Ranking eight arrangements of BHeH⁶⁺ at R = 1 bohr

Two electrons move in the continuum around fixed charges Z = 5, 2 and 1. In atomic units Ĥ is the sum of h = −∇²/2 − ΣZ/r for each electron and the Coulomb energies among the electrons and among the centres. With R = 1, the shapes are:
(a) B, He and H lie on a line in that order, with spacings R and 2R (C∞v)
(b) He and H are each a distance R from B, at an angle of 90° (Cs)
(c) B and He are each a distance R from H, at an angle of 90° (Cs)
(d) B and H are each a distance R from He, at an angle of 90° (Cs)
(e) He and H are each a distance R from B, at an angle of 120° (Cs)
(f) B and He are each a distance R from H, at an angle of 120° (Cs)
(g) B and H are each a distance R from He, at an angle of 120° (Cs)
(h) B, He and H form an equilateral triangle of side R (Cs)
How are their lowest singlets and triplets ordered?

Bounds are rounded outwards (lower ones down, upper ones up). Widths come from the printed bounds.

Each shape's own Coulomb energy, and certified bounds on its lowest one-electron levels, are:

shape | centres' energy | lower bounds on the levels of h
(a) | 10/1 + 2/2 + 5/3 ≈ 12.667 | 1σ −14.863, 2σ −7.111, 1π −5.177
(b) | 5/1 + 10/1 + 2/1.414 ≈ 16.414 | 1a′ −15.536, 2a′ −7.447, 3a′ −6.196
(c) | 2/1 + 5/1 + 10/1.4142 ≈ 14.071 | 1a′ −14.934, 2a′ −7.075, 3a′ −5.605
(d) | 2/1 + 10/1 + 5/1.414 ≈ 15.536 | 1a′ −15.243, 2a′ −7.669, 3a′ −5.717
(e) | 5/1 + 10/1 + 2/1.732 ≈ 16.155 | 1a′ −15.517, 2a′ −7.311, 3a′ −6.089
(f) | 2/1 + 5/1 + 10/1.732 ≈ 12.774 | 1a′ −14.667, 2a′ −6.663, 3a′ −5.261
(g) | 2/1 + 10/1 + 5/1.732 ≈ 14.887 | 1a′ −15.104, 2a′ −7.579, 3a′ −5.490
(h) | 2/1 + 5/1 + 10/1 = 17 | 1a′ −15.538, 2a′ −7.781, 3a′ −6.129

The electrons' repulsion is positive, so filling those levels gives a lower bound, called bare. Bazley's bound restores part of the repulsion, by the Cauchy–Schwarz inequality 1/r₁₂ ≥ (Q r₁₂ Q)⁻¹ on a set Q of orbital pairs. Correlated Gaussians give the upper bound. If that lies below Bazley's bound ρ on the next level of the same symmetry (or a later one, if several are treated together), their residual, weighted by the inverse kinetic energy, gives a third lower bound (Temple and Lehmann). The lowest singlet has no node and so is totally symmetric, while for other spins the lower bounds are taken over every symmetry and Gaussians are tried in the likeliest. The leading configurations' weights are uncertified. Energies below include the centres' own, unrounded. Each enclosure's width is divided by the difference between the table's highest and lowest upper bounds, and braces group overlapping enclosures.

singlet | lowest found | bare | Bazley | best enclosure | width
(a) | ¹Σ⁺ (1σ)² 98% | −17.060 | −14.389 | [−14.0891685, −14.0891372] | 0.0011%
(b) | ¹A′ (1a′)² 98% | −14.658 | −11.975 | [−11.6747296, −11.6746311] | 0.0033%
(c) | ¹A′ (1a′)² 98% | −15.797 | −13.119 | [−12.8268757, −12.8268050] | 0.0024%
(d) | ¹A′ (1a′)² 98% | −14.951 | −12.279 | [−11.9822206, −11.9821329] | 0.0029%
(e) | ¹A′ (1a′)² 98% | −14.880 | −12.150 | [−11.9161387, −11.9160547] | 0.0028%
(f) | ¹A′ (1a′)² 98% | −16.561 | −13.887 | [−13.5961241, −13.5960774] | 0.0016%
(g) | ¹A′ (1a′)² 98% | −15.322 | −12.668 | [−12.3678894, −12.3678238] | 0.0022%
(h) | ¹A′ (1a′)² 98% | −14.076 | −11.401 | [−11.1138333, −11.1138139] | 0.00065%

So (a) < (f) < (c) < (g) < (d) < (e) < (b) < (h), with (a) the lowest of these by at least 0.4930131. Of 28 comparisons with the upper bounds, the bare bounds settle 1, Bazley's 26 and the best 28. Without the centres' energy the order is (h) < (b) < (e) < (d) < (g) < (c) < (a) < (f).

triplet | lowest found | bare | Bazley | best enclosure | width
(a) | ³Σ⁺ 1σ 2σ 99% | −9.308 | −8.262 | [−8.235639, −8.235508] | 0.0043%
(b) | ³A′ 1a′ 2a′ 99% | −6.569 | −5.492 | [−5.456316, −5.455464] | 0.028%
(c) | ³A′ 1a′ 2a′ 98% | −7.938 | −7.015 | [−6.996852, −6.996278] | 0.019%
(d) | ³A′ 1a′ 2a′ 99% | −7.377 | −6.333 | [−6.299082, −6.298623] | 0.015%
(e) | ³A′ 1a′ 2a′ 99% | −6.674 | −5.591 | [−5.575610, −5.574854] | 0.025%
(f) | ³A′ 1a′ 2a′ 97% | −8.557 | −7.694 | [−7.682041, −7.681463] | 0.019%
(g) | ³A′ 1a′ 2a′ 99% | −7.797 | −6.770 | [−6.750785, −6.750444] | 0.011%
(h) | ³A′ 1a′ 2a′ 99% | −6.319 | −5.240 | [−5.210965, −5.210407] | 0.018%

So (a) < (f) < (c) < (g) < (d) < (e) < (b) < (h), with (a) the lowest of these by at least 0.553467. Of 28 comparisons with the upper bounds, the bare bounds settle 16, Bazley's 28 and the best 28. Without the centres' energy the order is (h) < (b) < (d) < (e) < (g) < (c) < (a) < (f).